Rydberg blockade on a 31-site patch of the triangular lattice, at detuning Δ = 6

31 atoms sit on a triangular grid of spacing 1 (dots are empty):
 .   1   2   3   .   .
   4   5   6   7   .   .
 .   8   9  10  11  12
  13  14  15  16  17  18
19  20  21  22  23  24
  25  26  27  28  29   .
 .  30  31   .   .   .
A radius of 1.3 blockades 72 pairs. No such pair may be doubly excited. In units of half the Rabi frequency, H = −Σ σˣᵢ − Δk on the allowed configurations, where k counts excited atoms and Δ = 6. Bound the lowest energy E₀.

Bounds, including those on Hψ/ψ, ⟨k⟩ and the cliques' levels, are rounded outwards (lower ones down, upper ones up) unless marked ≈. Widths come from the printed bounds.

Keeping the blockade only inside the cliques {1,4,5}, {2,3,6}, {7,10,11}, {8,9,14}, {12}, {13,19,20}, {15,16}, {17,18,24}, {21,22,27}, {23,28,29}, {25,26,30}, {31} enlarges the space, which can only lower the energy. Each clique is then a superatom whose drive grows as √size, with lowest level −(6 + √(36 + 4×3))/2 > −6.465, −(6 + √(36 + 4×2))/2 > −6.317 and −(6 + √(36 + 4×1))/2 > −6.163, so E₀ ≥ −9×6.465 − 6.317 − 2×6.163 = −76.828.

Off-diagonal elements are ≤ 0, so E₀ ≥ min Hψ/ψ for any ψ > 0 (Barta). The N(k) configurations with k excitations leave at most F(k) atoms free to be excited. Take ψ = 2.4ᵏ. Then Hψ/ψ (last column) is lowest for an excited set that leaves the most free:
k | N | such a set | its free atoms | F | −k/2.4 − 6k − 2.4F ≥
0 | 1 | {} | {1…31} | 31 | −74.4
1 | 31 | {1} | {3,6…31} | 27 | −71.22
2 | 393 | {1,3} | {8…31} | 24 | −70.44
3 | 2653 | {2,4,7} | {9,12…31} | 21 | −69.65
4 | 10,418 | {2,4,7,9} | {12,13,16…31} | 18 | −68.87
5 | 24,459 | {2,4,7,9,12} | {13,16,19…31} | 15 | −68.09
6 | 34,056 | {2,4,7,9,12,13} | {16,21…31} | 12 | −67.3
7 | 27,059 | {2,4,7,9,12,16,24} | {13,19,20,21,25,26,27,28,30,31} | 10 | −68.92
8 | 11,439 | {2,4,7,9,12,16,24,28} | {13,19,20,21,25,26,30,31} | 8 | −70.54
9 | 2374 | {2,4,7,9,12,13,16,24,28} | {21,25,26,30,31} | 5 | −69.75
10 | 258 | {2,4,7,9,12,13,16,21,24,28} | {25,30,31} | 3 | −71.37
11 | 21 | {2,4,7,9,12,13,16,21,24,25,28} | {31} | 1 | −72.99
12 | 1 | {2,4,7,9,12,13,16,21,24,25,28,31} | {} | 0 | −77
So this ψ gives E₀ ≥ −77.00. From above, ψ = 11.5ᵏ weights the rows by N×132.25ᵏ, mostly k = 10 (1.3%), k = 11 (13.5%) and k = 12 (85.1%). The unrounded weights give ⟨k⟩ ≥ 11.83694, so E₀ ≤ −(6 + 2/11.5)⟨k⟩ ≤ −73.08.

Now let ψ be any function of k. Barta gives E₀ ≥ −74.25 if every ratio r(k) = ψ(k+1)/ψ(k) has F(k)r(k) ≤ 74.25 − 6k − k/r(k−1). Rounding each down:
  r(0) = 74.25/31 → 2.395
  r(1) = (74.25 − 6 − 1/2.395)/27 → 2.512
  r(2) = (74.25 − 12 − 2/2.512)/24 → 2.56
  r(3) = (74.25 − 18 − 3/2.56)/21 → 2.622
  r(4) = (74.25 − 24 − 4/2.622)/18 → 2.706
  r(5) = (74.25 − 30 − 5/2.706)/15 → 2.826
  r(6) = (74.25 − 36 − 6/2.826)/12 → 3.01
  r(7) = (74.25 − 42 − 7/3.01)/10 → 2.992
  r(8) = (74.25 − 48 − 8/2.992)/8 → 2.947
  r(9) = (74.25 − 54 − 9/2.947)/5 → 3.439
  r(10) = (74.25 − 60 − 10/3.439)/3 → 3.78
  r(11) = (74.25 − 66 − 11/3.78)/1 → 5.339
and finally 74.25 − 72 − 12/5.339 ≈ 0.0024 ≥ 0. This is a tridiagonal eigenproblem with squared off-diagonals (k+1)F(k) = 31, 54, 72, 84, 90, 90, 84, 80, 72, 50, 33, 12. Rayleigh's upper bound replaces F(k) by its mean (k+1)N(k+1)/N(k), giving 31, 2²×393/31 ≈ 50.7, 3²×2653/393 ≈ 60.8, 4²×10418/2653 ≈ 62.8, 5²×24459/10418 ≈ 58.7, 6²×34056/24459 ≈ 50.1, 7²×27059/34056 ≈ 38.9, 8²×11439/27059 ≈ 27.1, 9²×2374/11439 ≈ 16.8, 10²×258/2374 ≈ 10.9, 11²×21/258 ≈ 9.85, 12²×1/21 ≈ 6.86.

Or each excited atom brings its own factor:
atoms | neighbours | factor | true occupation ≈
1, 18, 30 | 1: {2,4,5} | 0.75 | <0.0001
3, 19, 29 | 3: {2,6,7} | 0.6 | <0.0001
4, 12, 31 | 4: {1,5,8} | 5.25 | 0.97
2, 24, 25 | 2: {1,3,5,6} | 5.25 | 0.97
7, 13, 28 | 7: {3,6,10,11} | 5.25 | 0.97
8, 11, 27 | 8: {4,5,9,13,14} | 0.75 | <0.0001
5, 17, 26 | 5: {1,2,4,6,8,9} | 0.39 | <0.0001
6, 20, 23 | 6: {2,3,5,7,9,10} | 0.6 | <0.0001
9, 16, 21 | 9: {5,6,8,10,14,15} | 5.25 | 0.97
10, 14, 22 | 10: {6,7,9,11,15,16} | 0.39 | <0.0001
15 | 15: {9,10,14,16,21,22} | 0.75 | <0.0001
Of the 113,163 configurations, none is worse than the first of these three:
  {3,5,10,14,17,19,22,26,29} excited, none free: −54 − 3/0.6 − 6/0.39 ≥ −74.385
  {1,6,8,11,15,18,20,23,27,30} excited, none free: −60 − 7/0.75 − 3/0.6 ≥ −74.334
  {1,6,8,11,15,18,19,23,27,30} excited, none free: −60 − 7/0.75 − 3/0.6 ≥ −74.334
So E₀ ≥ −74.385, against −77.00 with one factor.

Barta's and Rayleigh's bounds, each optimized separately, with parameters counted after symmetry and widths relative to the 1.947983 that driving provably gains below −72:
  ψ(k), from the two tridiagonal eigenvalues (12 parameters): [−74.2481, −73.0883], 60%
  a factor per excited atom (11 parameters, 0.4 s): [−74.2839, −73.9479], 17%
  × a function of k (22 parameters, 1 s): [−73.9724, −73.9479], 1.3%
  × a factor per free atom (33 parameters, 2 s): [−73.94810, −73.94798], 0.0062%
  × pair factors at distance 2 in the blockade graph (64 parameters, 22 s): [−73.948025, −73.947983], 0.0022%
  eigenvector (all 113,163 configurations, 0.5 s): [−73.947984, −73.947983]

With 64 parameters, the ψ found by minimizing ⟨H⟩ has min Hψ/ψ ≈ −78.79, while Barta's best ψ has ⟨H⟩ ≈ −73.947982.

Eigenvectors also give E₀ ≥ −71.0282 at Δ = 5.75 and −76.8738 at 6.25. By concavity in Δ, the ground state's ⟨k⟩ lies between 4(73.947983 − 71.0282) = 11.679132 and 4(76.8738 − 73.947983) = 11.703268. So a measurement finds the one maximum independent set with probability ≥ ⟨k⟩ − 11 ≥ 0.679132 (numerically 0.73).